A waveguide of width 5 with two bulges

x | 0 | 1 | 7 | 11 | 14 | 15 | 21 | 27 | 30
ceiling | 5 | 7 | 8 | 8 | 6 | 6 | 9 | 8 | 2
floor | 0 | −1 | 0 | −1 | −2 | −1 | 0 | −2 | −3

Two hard walls run straight between these heights, and level beyond them. Bound the eigenvalues λₙ of −∇² below the continuum.

Bounds are rounded outwards (lower ones down, upper ones up), and all levels with the potential V are rounded down. Gaps and percentages come from the printed numbers.

The continuum's edge is π²/25 = 0.3947842. A cross-section of width w costs at least V = π²/w², so the lowest level of −f″ + Vf is a lower bound. Trial states f(x) times the local transverse ground state instead see W = V + (π²(a² + ab + b²)/3 + (a − b)²/4)/w², where a and b are the floor's and ceiling's slopes. So every level of −f″ + Wf is an upper bound (Born–Huang).

x | w | a, b | Ww²
0 to 1 | 5 to 8 | −1, 2 | 2π² + 9/4 = 21.99
1 to 7 | 8 | 1/6, 1/6 | 37π²/36 = 10.14
7 to 11 | 8 to 9 | −1/4, 0 | 49π²/48 + 1/64 = 10.09
11 to 14 | 9 to 8 | −1/3, −2/3 | 34π²/27 + 1/36 = 12.46
14 to 15 | 8 to 7 | 1, 0 | 4π²/3 + 1/4 = 13.41
15 to 21 | 7 to 9 | 1/6, 1/2 | 121π²/108 + 1/36 = 11.09
21 to 27 | 9 to 10 | −1/3, −1/6 | 115π²/108 + 1/144 = 10.52
27 to 30 | 10 to 5 | −1/3, −2 | 70π²/27 + 25/36 = 26.28

At the energy edge − κ², the solution that decays on the left starts with f′/f = κ. By Sturm, a level lies lower exactly if f has a node or ends with f′/f < −κ. In unit steps, integrate with each step's least V at κ = 0.51, and with its largest W at κ = 0.46. The integration carries unrounded values.

to x | w there | least V | f′/f | largest W | f′/f
1 | 8 | 0.154 | 0.351 | 0.880 | 0.748
2 | 8 | 0.154 | 0.275 | 0.158 | 0.412
3 | 8 | 0.154 | 0.231 | 0.158 | 0.274
4 | 8 | 0.154 | 0.204 | 0.158 | 0.195
5 | 8 | 0.154 | 0.186 | 0.158 | 0.142
6 | 8 | 0.154 | 0.173 | 0.158 | 0.103
7 | 8 | 0.154 | 0.164 | 0.158 | 0.070
8 | 33/4 | 0.145 | 0.150 | 0.158 | 0.042
9 | 17/2 | 0.137 | 0.132 | 0.148 | 0.006
10 | 35/4 | 0.129 | 0.112 | 0.140 | −0.038
11 | 9 | 0.122 | 0.089 | 0.132 | −0.094
12 | 26/3 | 0.122 | 0.070 | 0.166 | −0.123
13 | 25/3 | 0.131 | 0.062 | 0.179 | −0.144
14 | 8 | 0.142 | 0.065 | 0.195 | −0.155
15 | 7 | 0.154 | 0.080 | 0.274 | −0.079
16 | 22/3 | 0.184 | 0.118 | 0.226 | −0.040
17 | 23/3 | 0.168 | 0.135 | 0.206 | −0.018
18 | 8 | 0.154 | 0.136 | 0.189 | −0.013
19 | 25/3 | 0.142 | 0.127 | 0.173 | −0.023
20 | 26/3 | 0.131 | 0.109 | 0.160 | −0.048
21 | 9 | 0.122 | 0.087 | 0.148 | −0.088
22 | 55/6 | 0.117 | 0.064 | 0.130 | −0.157
23 | 28/3 | 0.113 | 0.040 | 0.125 | −0.257
24 | 19/2 | 0.109 | 0.014 | 0.121 | −0.435
25 | 29/3 | 0.106 | −0.015 | 0.117 | −0.906
26 | 59/6 | 0.102 | −0.049 | 0.113 | −13.6
27 | 10 | 0.099 | −0.090 | 0.109 | node
28 | 25/3 | 0.099 | −0.139 | 0.378 | –
29 | 20/3 | 0.142 | −0.153 | 0.591 | –
30 | 5 | 0.222 | −0.080 | 1.051 | –

The first ends above −0.51 with no node, so no level is below 0.1346. The second has a node, so λ₁ ≤ 0.1832. These and finer steps give these levels, where with V only the first is a bound:

step | levels with V | with W
1 | 0.1412, 0.1656, 0.2200, 0.2704, 0.3465 | 0.1750, 0.1924, 0.2728, 0.3359
1/4 | 0.1453, 0.1692, 0.2261, 0.2774, 0.3557 | 0.1700, 0.1880, 0.2635, 0.3244
1/32 | 0.1466, 0.1703, 0.2281, 0.2797, 0.3588 | 0.1686, 0.1869, 0.2610, 0.3214

Cutting off a lead 1.5 widths down with a Robin wall of coefficient κ leaves a tail that costs at least its threshold minus κ². So λₙ is at least the smaller of that and the cut region's n-th level, which finite elements bound by Lehmann–Goerisch. The same functions, with tails that decay at the rate κ, give upper bounds. Binding is the edge minus the upper bound.

n | κ | lower | upper | binding/edge | gap/binding
1 | 0.482 | 0.162355 | 0.162357 | 58.9% | 0.00086%
2 | 0.4608 | 0.182355 | 0.182356 | 53.8% | 0.00047%
3 | 0.3826 | 0.248359 | 0.248362 | 37.1% | 0.0020%
4 | 0.2929 | 0.308944 | 0.308947 | 21.7% | 0.0035%
5 | 0.1327 | 0.377136 | 0.377145 | 4.47% | 0.051%

Neumann cuts at x = 0 and 30 leave level 6 at or above 0.4383, so exactly five levels lie below the edge. Of the binding energies of the first five, in steps of 1/32, V gives 107%, 106%, 114%, 134% and 204%, and W gives 97%, 98%, 91%, 85% and nothing.